Moment bounds for a triangle of two-orbital ions with four electrons

The cluster has six orbitals and four electrons, with model parameters in eV:
- ions A, B and C: orbitals a and b at ε = 0; U = 2, J = 0.3
Each atom has Σ εᵢnᵢ + U Σ nᵢ↑nᵢ↓, plus Kanamori's (U − 5J/2)nᵢnⱼ − 2J Sᵢ·Sⱼ + J(c†ᵢ↑c†ᵢ↓cⱼ↓cⱼ↑ + h.c.) for each pair of its orbitals. The hopping −t Σσ (c†ᵢσ cⱼσ + h.c.) has t = 0.2 for A(a)–B(a), B(a)–C(a) and A(a)–C(a).

E(S) is this finite model's lowest energy with total spin S, measured from 1.1 eV, the rounded minimum without hopping. Do high-degree operators on single atoms or bilinears between atoms give the better lower bound?

Bounds are rounded outwards (lower ones down, upper ones up, after a tiny safety margin that can shift even round values). Gaps and percentages come from the printed numbers.

Writing n(s) for n electrons with spin s, the interacting atoms have these lowest energies at and near their fillings:
- A, B and C: 0(0) at 0; 1(1/2) at 0; 2(0) at 1.7; 2(1) at 1.1; 3(1/2) at 4.5

Without hopping, a lowest state has 1(1/2) on A, 1(1/2) on B and 2(1) on C, at 1.1. With it, numerical eigenvectors give E(0) ≤ −0.3464, E(1) ≤ −0.3667 and E(2) ≤ −0.3999. For certified lower bounds we minimize ⟨H⟩ over symmetric moments that make ⟨X†Y⟩ positive semidefinite for X and Y in one list for the whole cluster, in a state annihilated by Σnᵢ − 4, by the total Sᶻ − S and S⁺, and by operators that lead to an impossible sector. The list always has 1, c, c† and the bilinears within each atom.

One route adds the bilinears between atoms, which gives the D, Q and G conditions. The other makes each interacting atom's density matrix positive, and adds the spin-½ parts of its cubic operators c†cc and quintic ones c†c†ccc, with adjoints, in which just one orbital, a hopping one, appears an odd number of times. For example, with A's orbitals numbered in order, the commutator of c₁↑ with that atom's energy is 2n₁↓c₁↑ + 1.1n₂↑c₁↑ + 1.4n₂↓c₁↑ − 0.3S⁻₂c₁↓ + 0.3c†₁↓c₂↓c₂↑. Spin dressing adds Sᶻc↑ + S⁻c↓, with an ion's spin and another atom's hopping electron.

constraints | moments for each S | seconds | E(0) ≥ | E(1) ≥ | E(2) ≥ | gap/|E(1)|
atomic density matrices | 20, 35, 35 | 0.1 | −0.801 | −0.801 | −0.4001 | 118%
those + cubic | 34, 63, 63 | 0.2 | −0.502 | −0.501 | −0.4001 | 37%
those + cubic + quintic | 64, 123, 123 | 0.4 | −0.469 | −0.467 | −0.4001 | 27%
DQG | 27, 52, 52 | 0.2 | −0.606 | −0.578 | −0.4001 | 58%
DQG + atomic density matrices | 30, 57, 57 | 0.2 | −0.525 | −0.481 | −0.4001 | 31%
both routes | 70, 137, 137 | 0.7 | −0.4334 | −0.4299 | −0.4001 | 17%
both + spin dressing | 88, 177, 177 | 1 | −0.3877 | −0.3950 | −0.4001 | 7.7%

For the triplet, which hopping takes down to −0.367 eV, DQG leaves 2.1 times the gap that the atomic route does. The trial states put the triplet 33.2 meV above the quintet, and the table proves at least 4.9 meV. These are some uncertified optimal moments for S = 1, each rounded on its own, where a hop is Σσ (c†c + h.c.).

mean of | first row | with cubic | DQG | last row | trial state, symmetrized
electrons in A(a) | 0.667 | 0.448 | 0.630 | 0.615 | 0.664
electrons in A(b) | 0.667 | 0.886 | 0.703 | 0.719 | 0.670
spin squared on A | 1.167 | 1.162 | 1.113 | 1.105 | 1.091
hop A(a)–B(a) | 1.333 | 0.841 | 0.621 | 0.841 | 0.841
spin product of A and B | −0.250 | −0.248 | −0.223 | −0.219 | −0.212

Scaling every hopping changes the comparison as follows, leaving out S = 2 (within 1 meV throughout).

S | factor | E(S) ≤ | with cubic | gap | DQG | gap
0 | 0.25 | −0.0431 | −0.1252 | 190% | −0.384 | 791%
0 | 0.5 | −0.1200 | −0.251 | 109% | −0.438 | 265%
0 | 2 | −0.9439 | −1.070 | 13% | −1.122 | 19%
0 | 4 | −2.3456 | −2.470 | 5.3% | −2.456 | 4.7%
1 | 0.25 | −0.0794 | −0.1249 | 57% | −0.380 | 379%
1 | 0.5 | −0.1653 | −0.2499 | 51% | −0.423 | 156%
1 | 2 | −0.9499 | −1.067 | 12% | −1.059 | 11%
1 | 4 | −2.3424 | −2.460 | 5.0% | −2.3829 | 1.7%